Order of two Bloch levels at A in a tetragonal lattice with space group P4₂/ncm

A particle in the infinite continuum has H = −∇² + V, with

V = 1.5 C₁ + 0.6 C₂
C₁ = cos x cos y cos z
C₂ = sin x sin 2z + sin y sin 2z

The coordinates are the phases bᵢ·r of the cell's reciprocal basis, so ∇² = ∂x² + ∂y² + 1.5∂z², with energies in units of ħ²b₁²/2m. Reciprocal vectors G = (h, j, l) have integer entries, and |G|² = h² + j² + 1.5l².

At Bloch vector k = (1/2, 1/2, 1/2), sector A is even under (x, y, z) → (y, x, z), and odd under (−y + π, −x + π, z) and (x + π, y + π, −z). Sector B is even under (−y, x + π, −z + π) and (x + π, y + π, −z). Bound their lowest levels, E_A and E_B, and Δ = E_B − E_A.

Bounds are rounded outwards (lower ones down, upper ones up), and each term in a sum's upper bound is rounded up. Percentages and bounds on Δ come from the printed numbers.

Term by term V ≥ −(1.5×1 + 0.6×2) = −2.7, and subdividing the cell proves V ≥ v = −1.52.

Sector A has symmetrized waves of kinetic energy 0.875, 2.875, 2.875, …, of which eight are needed.

function | kinetic energy t | mean square
f₁ = cos(x/2 + y/2) cos(z/2) | 0.875 | 1/4
f₂ = cos(3x/2 − y/2) cos(z/2) + cos(x/2 − 3y/2) cos(z/2) | 2.875 | 1/2
f₃ = cos(x/2 + y/2) cos(3z/2) | 3.875 | 1/4
f₄ = cos(3x/2 + 3y/2) cos(z/2) | 4.875 | 1/4
f₅ = sin(3x/2 + y/2) sin(3z/2) + sin(x/2 + 3y/2) sin(3z/2) | 5.875 | 1/2
f₆ = cos(3x/2 − y/2) cos(3z/2) + cos(x/2 − 3y/2) cos(3z/2) | 5.875 | 1/2
f₇ = cos(3x/2 + 3y/2) cos(3z/2) | 7.875 | 1/4
f₈ = sin(3x/2 + y/2) sin(5z/2) + sin(x/2 + 3y/2) sin(5z/2) | 11.875 | 1/2

C₁f₁ = (1/8) f₁ + (1/8) f₂ + (1/8) f₃ + (1/8) f₄ + (1/8) f₆ + (1/8) f₇
C₂f₁ = (1/4) f₅ + (1/4) f₈
Vf₁ = 0.1875 f₁ + 0.1875 f₂ + 0.1875 f₃ + 0.1875 f₄ + 0.15 f₅ + 0.1875 f₆ + 0.1875 f₇ + 0.15 f₈

So f₁ has energy θ = 0.875 + 0.1875 = 1.0625, and squared couplings (after normalization) w₂ = 0.1875²×2 = 0.0703125, w₃ = 0.1875² = 9/256, w₄ = 0.1875² = 9/256, w₅ = 0.15²×2 = 0.045, w₆ = 0.1875²×2 = 0.0703125, w₇ = 0.1875² = 9/256 and w₈ = 0.15²×2 = 0.045. W = V − v is nonnegative with mean 1.7075 in f₁, so Cauchy–Schwarz gives W ≥ |Wf₁⟩⟨Wf₁|/⟨f₁, Wf₁⟩ (Aronszajn). This rank-one term lifts the lowest level of −∇² + v from −0.645 to at least E, for any E between that and the next level, 1.355, at which Σ w/(t + v − E) ≤ 1.7075²/(E + 0.645) − 1.7075. At E = 0.86 the left side is 0.0703125/0.495 + (9/256)/1.495 + (9/256)/2.495 + 0.1153125/3.495 + (9/256)/5.495 + 0.045/9.495 ≤ 0.143 + 0.024 + 0.015 + 0.033 + 0.007 + 0.005 = 0.227 and the right is at least 0.229, so E_A ≥ 0.86. V averages 0.1875 in f₂, so f₁ + u f₂ has energy (1.0625 + 0.75 u + 6.125 u²)/(1 + 2 u²), and u = −0.092 gives E_A ≤ 1.03.

Sector B starts at t = 0.875, 2.875, 2.875, …, of which ten are needed.

function | t | mean square
g₁ = cos(x/2 + y/2) sin(z/2) − sin(x/2 − y/2) cos(z/2) | 0.875 | 1/2
g₂ = sin(3x/2 + y/2) cos(z/2) + cos(x/2 − 3y/2) sin(z/2) | 2.875 | 1/2
g₃ = cos(3x/2 − y/2) sin(z/2) − sin(x/2 + 3y/2) cos(z/2) | 2.875 | 1/2
g₄ = cos(x/2 + y/2) sin(3z/2) + sin(x/2 − y/2) cos(3z/2) | 3.875 | 1/2
g₅ = cos(3x/2 + 3y/2) sin(z/2) + sin(3x/2 − 3y/2) cos(z/2) | 4.875 | 1/2
g₆ = sin(3x/2 + y/2) cos(3z/2) − cos(x/2 − 3y/2) sin(3z/2) | 5.875 | 1/2
g₇ = cos(3x/2 − y/2) sin(3z/2) + sin(x/2 + 3y/2) cos(3z/2) | 5.875 | 1/2
g₈ = cos(3x/2 + 3y/2) sin(3z/2) − sin(3x/2 − 3y/2) cos(3z/2) | 7.875 | 1/2
g₉ = sin(3x/2 + y/2) cos(5z/2) + cos(x/2 − 3y/2) sin(5z/2) | 11.875 | 1/2
g₁₀ = cos(3x/2 − y/2) sin(5z/2) − sin(x/2 + 3y/2) cos(5z/2) | 11.875 | 1/2

C₁g₁ = −(1/8) g₁ − (1/8) g₂ − (1/8) g₃ + (1/8) g₄ − (1/8) g₅ − (1/8) g₆ + (1/8) g₇ + (1/8) g₈
C₂g₁ = (1/4) g₆ + (1/4) g₇ − (1/4) g₉ + (1/4) g₁₀
Vg₁ = −0.1875 g₁ − 0.1875 g₂ − 0.1875 g₃ + 0.1875 g₄ − 0.1875 g₅ − 0.0375 g₆ + 0.3375 g₇ + 0.1875 g₈ − 0.15 g₉ + 0.15 g₁₀

Here θ = 0.875 − 0.1875 = 0.6875, and w₂ = 0.1875² = 9/256, w₃ = 0.1875² = 9/256, w₄ = 0.1875² = 9/256, w₅ = 0.1875² = 9/256, w₆ = 0.0375² = 9/6400, w₇ = 0.3375² = 729/6400, w₈ = 0.1875² = 9/256, w₉ = 0.15² = 0.0225 and w₁₀ = 0.15² = 0.0225. Now W has mean 1.3325, and E = 0.54 lies between −0.645 and 1.355. The sum is 0.0703125/0.815 + (9/256)/1.815 + (9/256)/2.815 + 0.1153125/3.815 + (9/256)/5.815 + 0.045/9.815 ≤ 0.087 + 0.020 + 0.013 + 0.031 + 0.007 + 0.005 = 0.163, against 1.3325²/1.185 − 1.3325 ≥ 0.165, so E_B ≥ 0.54. V averages 0 in g₇, so g₁ + u g₇ has energy (0.6875 + 0.675 u + 5.875 u²)/(1 + u²), and u = −0.065 gives E_B ≤ 0.67.

So far −0.49 ≤ Δ ≤ −0.19, which already puts B lower. Now let P project on a sector's n functions of least kinetic energy, listed above or not. Ritz's upper bound ignores the rest. Schur's lower bound keeps the couplings to them, but lowers V to −1.52 among them. Aronszajn's lowers W = V + 1.52 ≥ 0 to WP(PWP)⁻¹PW, and also bounds the second level, which Temple's inequality needs.

sector | n | Ritz (upper) | Schur | Aronszajn | Temple | (upper − best lower)/splitting | time
A | 1 | 1.07 | 0.84 | 0.86 | −0.09 | 54% | 3 ms
A | 3 | 1.028 | 0.956 | 0.961 | 0.843 | 17% | 2 ms
A | 7 | 0.992 | 0.979 | 0.979 | 0.940 | 3.3% | 3 ms
A | 19 | 0.98187 | 0.98170 | 0.98170 | 0.98036 | 0.044% | 3 ms
A | 46 | 0.981735 | 0.981720 | 0.981720 | 0.981520 | 0.0039% | 6 ms
A | 105 | 0.98172116 | 0.98172114 | 0.98172114 | 0.98172077 | 5.1×10⁻⁶% | 16 ms
B | 1 | 0.69 | 0.52 | 0.54 | 0.18 | 39% | 3 ms
B | 3 | 0.653 | 0.563 | 0.573 | 0.465 | 21% | 2 ms
B | 7 | 0.604 | 0.590 | 0.591 | 0.555 | 3.3% | 3 ms
B | 19 | 0.59301 | 0.59279 | 0.59279 | 0.59142 | 0.057% | 3 ms
B | 46 | 0.592828 | 0.592807 | 0.592808 | 0.592602 | 0.0051% | 6 ms
B | 105 | 0.59280902 | 0.59280900 | 0.59280900 | 0.59280862 | 5.1×10⁻⁶% | 17 ms

Hence −0.38891216 ≤ Δ ≤ −0.38891212, and B is lower. Among all the levels at this k (uncertified), E_A is shared by bands 7 and 8 and E_B is shared by bands 3 and 4.

First-order perturbation theory gives Δ = −0.375. Second order gives 1.0625 − 0.0703125/2 − (9/256)/3 − (9/256)/4 − 0.1153125/5 − (9/256)/7 − 0.045/11 ≈ 0.9747 for A, which is provably too low, by about 1.8% of |Δ|. For B it gives 0.6875 − 0.0703125/2 − (9/256)/3 − (9/256)/4 − 0.1153125/5 − (9/256)/7 − 0.045/11 ≈ 0.5997, which is provably too high, by about 1.8% of |Δ|.

Against E_B ≈ 0.59281, at n = 7 the Ritz value, 0.60325, is 0.01044 too high and the Schur bound, 0.59081, is 0.00200 too low. The omitted part of the state has mean kinetic energy 9.4 and mean potential −0.2 (uncertified), where the bound assumes −1.52. Giving every omitted function the least of their kinetic energies, 6.875, makes the Schur bound 0.58309, which multiplies its error by 4.9. Using the floor −2.7 instead makes the Schur bound 0.58830, which multiplies its error by 2.3.